A particle in a wavy disc with the harmonics 3 and 5

A hard wall follows (0.8ρ cos t, ρ sin t), with ρ = 1 + 0.1 cos 3t − 0.05 cos 5t. Bound the lowest eigenvalue λ of the continuum −∇² inside.

Bounds, including those on the sums u and v, are rounded outwards (lower ones down, upper ones up). Percentages come from the printed bounds.

The area is 0.805π, so Faber–Krahn gives λ ≥ 7.184. In polar coordinates, these two sums solve −∇²ψ = k²ψ exactly, for k = 2.71 and 2.83:

u = J₀(2.71r) + 0.07 J₁(2.71r) cos θ − 0.32 J₂(2.71r) cos 2θ + 0.42 J₃(2.71r) cos 3θ + 0.01 J₄(2.71r) cos 4θ − 3.5 J₅(2.71r) cos 5θ
v = J₀(2.83r) + 0.07 J₁(2.83r) cos θ − 0.19 J₂(2.83r) cos 2θ + 0.38 J₃(2.83r) cos 3θ − 0.22 J₄(2.83r) cos 4θ − 2.5 J₅(2.83r) cos 5θ

Along the part of the wall that symmetry doesn't repeat, with each term rounded to three decimals and left out if that gives zero:

t | r, θ | u on the wall | v on the wall
0° | 0.840, 0.0° | 0.068 + 0.038 − 0.131 + 0.074 + 0.001 − 0.045 = 0.005 | 0.014 + 0.037 − 0.081 + 0.074 − 0.014 − 0.039 = −0.009
15° | 0.862, 18.5° | 0.036 + 0.035 − 0.107 + 0.044 + 0.002 = 0.010 | −0.018 + 0.034 − 0.066 + 0.044 − 0.004 + 0.002 = −0.008
30° | 0.891, 35.8° | −0.006 + 0.029 − 0.044 − 0.025 − 0.001 + 0.059 = 0.012 | −0.060 + 0.028 − 0.027 − 0.025 + 0.013 + 0.051 = −0.020
45° | 0.874, 51.3° | 0.020 + 0.023 + 0.030 − 0.073 − 0.001 + 0.012 = 0.011 | −0.034 + 0.022 + 0.018 − 0.072 + 0.014 + 0.011 = −0.041
60° | 0.835, 65.2° | 0.076 + 0.016 + 0.084 − 0.070 − 0.036 = 0.070 | 0.022 + 0.015 + 0.052 − 0.070 + 0.002 − 0.031 = −0.010
75° | 0.870, 77.9° | 0.024 + 0.008 + 0.124 − 0.047 − 0.046 = 0.063 | −0.030 + 0.007 + 0.076 − 0.047 − 0.010 − 0.040 = −0.044
90° | 1.000, 90.0° | −0.147 + 0.151 + 0.001 = 0.005 | −0.197 + 0.091 − 0.024 = −0.130
105° | 1.105, 102.1° | −0.259 − 0.005 + 0.142 + 0.077 + 0.001 + 0.130 = 0.086 | −0.300 − 0.004 + 0.084 + 0.075 − 0.022 + 0.111 = −0.056
120° | 1.073, 114.8° | −0.227 − 0.011 + 0.100 + 0.118 + 0.110 = 0.090 | −0.272 − 0.010 + 0.060 + 0.115 + 0.005 + 0.094 = −0.008
135° | 0.938, 128.7° | −0.068 − 0.021 + 0.032 + 0.085 − 0.001 − 0.017 = 0.010 | −0.121 − 0.020 + 0.019 + 0.084 + 0.018 − 0.015 = −0.035
150° | 0.817, 144.2° | 0.102 − 0.031 − 0.040 + 0.021 − 0.039 = 0.013 | 0.048 − 0.031 − 0.025 + 0.021 + 0.010 − 0.034 = −0.011
165° | 0.768, 161.5° | 0.177 − 0.038 − 0.095 − 0.034 − 0.001 = 0.009 | 0.125 − 0.037 − 0.059 − 0.034 − 0.003 − 0.001 = −0.009
180° | 0.760, 180.0° | 0.190 − 0.040 − 0.117 − 0.058 + 0.028 = 0.003 | 0.138 − 0.039 − 0.073 − 0.058 − 0.010 + 0.025 = −0.017

A fine grid with a bound on the second derivative proves u ≥ 0.0028 and v ≤ −0.0046 on the whole wall. As v(0) = 1, a nodal domain of v lies inside, so λ ≤ 2.83² = 8.0089. If u were negative somewhere inside, that nodal domain would have the level 2.71², and so by Faber–Krahn an area of at least 0.7874π. For r ≤ 0.15, |Jₘ(x)| ≤ (x/2)ᵐ/m! gives u ≥ J₀(0.4065) − 0.022 > 0. The remaining area 0.7825π is too small. So u is positive, and by Barta λ ≥ 2.71² = 7.3441. Linear programs for the coefficients, which must leave a margin for the gaps in the grid, give:

highest order | lower | upper | gap/upper | time
0 | 4.6 | 10.1 | 54% | 0.2 s
1 | 5.10 | 9.02 | 43% | 0.5 s
2 | 6.43 | 8.81 | 27% | 0.3 s
4 | 6.88 | 8.37 | 18% | 0.5 s
7 | 7.40 | 7.93 | 6.7% | 0.7 s
11 | 7.58 | 7.75 | 2.2% | 1.0 s
17 | 7.638 | 7.692 | 0.70% | 1.6 s

The best lower bound, 7.638, beats Faber–Krahn by 6.3%.